Frustrating spins 1/2 on a polyhedron of 2 triangles, 6 quadrilaterals and 2 hexagons

All 13 sites have spin s = 1/2. H = Σ J Sᵢ·Sⱼ over 21 bonds:
J = 1 on the path 3–4–…–7, the path 8–9–…–12, 1–2, 1–8, 1–10, 2–11, 3–11, 4–7, 5–11, 6–13, 9–12, 11–13
J = x on 2–3, 7–8, 12–13
As x rises from 0, bound the first point x* at which the ground state's total spin changes.

Bounds are rounded outwards (lower ones down, upper ones up), and the intercepts and slopes of the states' lines are rounded up. Percentages come from the printed bounds.

Write H = A + xB. For x ≤ 0, Lieb–Mattis applies to the sublattices {1,4,6,9,11} and {2,3,5,7,8,10,12,13}, of spins 5×1/2 = 5/2 and 8×1/2 = 4, so S = 3/2. Let E be the lowest energy with S = 3/2, and F that of the other 6 sectors. Certified diagonalization (0.2 s) gives, at x = 0:
S | multiplets | energy ≥ | slope ⟨B⟩ ≤
1/2 | 429 | −6.241 | −0.371
3/2 | 572 | −6.703 | 0.509
5/2 | 429 | −5.365 | 0.621
7/2 | 208 | −3.778 | 0.620
9/2 | 65 | −1.588 | 0.745
The 2 sectors left out have energy ≥ 0.801.

Split B into solvable pieces:
  S₂·S₃ ≥ −(1/2)×(1/2 + 1) = −0.75; likewise S₁₂·S₁₃
  S₇·S₈ ≥ −(1/2)×(1/2 + 1) = −0.75
So B ≥ −2×0.75 − 0.75 = −2.25. By Weyl, F ≥ −6.241 − 2.25x while E's state at x = 0 gives E ≤ −6.702 + 0.509x, so x* ≥ 0.461/2.759 ≥ 0.167.

E and F are concave, so they lie above their chords and below their states' lines ⟨A⟩ + x⟨B⟩. The spin holds while one of E's lines is under F's chords, and has changed once one of F's lines is under E's chords. A coarse scan first finds the spin changed at x = 1, so start there.
x = 1: E ≥ −6.355 with line −6.431 + 0.077x, and F ≥ −6.809 (S = 1/2) with line −6.023 − 0.785x.
  −6.702 + 0.509x minus F's chord is −0.461 at 0 and 0.616 at 1, so x* ≥ 1×0.461/1.077 ≥ 0.42.
  −6.023 − 0.785x minus E's chord is 0.68 at 0 and −0.453 at 1, so x* ≤ 1×0.68/1.133 ≤ 0.61.
x = 0.5: E ≥ −6.479 with line −6.665 + 0.374x, and F ≥ −6.474 (S = 1/2) with line −6.192 − 0.563x.
  [0, 0.5] is safe: at worst, at 0.5, −6.478 < −6.474.
  −6.665 + 0.374x minus F's chord is −0.004 at 0.5 and 0.518 at 1, so x* ≥ 0.5 + 0.5×0.004/0.522 ≥ 0.5038.
  −6.192 − 0.563x minus E's chord is 0.0055 at 0.5 and −0.4 at 1, so x* ≤ 0.5 + 0.5×0.0055/0.4055 ≤ 0.5068.
x = 0.508: E ≥ −6.4757 with line −6.6641 + 0.371x, and F ≥ −6.4783 (S = 1/2) with line −6.1905 − 0.5663x.
  −6.6641 + 0.371x minus F's chord is −0.0046 at 0.5 and 0.002668 at 0.508, so x* ≥ 0.5 + 0.008×0.0046/0.007268 ≥ 0.5050.
  −6.1905 − 0.5663x minus E's chord is 0.00535 at 0.5 and −0.0024804 at 0.508, so x* ≤ 0.5 + 0.008×0.00535/0.0078304 ≤ 0.5055.

So 0.5050 ≤ x* ≤ 0.5055. The width is 0.099% of the lower end, and Weyl's bound reached 33% of that end. To first order in x, S = 1/2 would cross at (−6.241 + 6.703)/(0.509 + 0.371) ≈ 0.525. Classical spins start to cant near 0.357. Further diagonalization finds a ground state with S = 1/2 at x = 0.507, 1, 1.5, 2, 3 and 5; S = 3/2 at x = 10.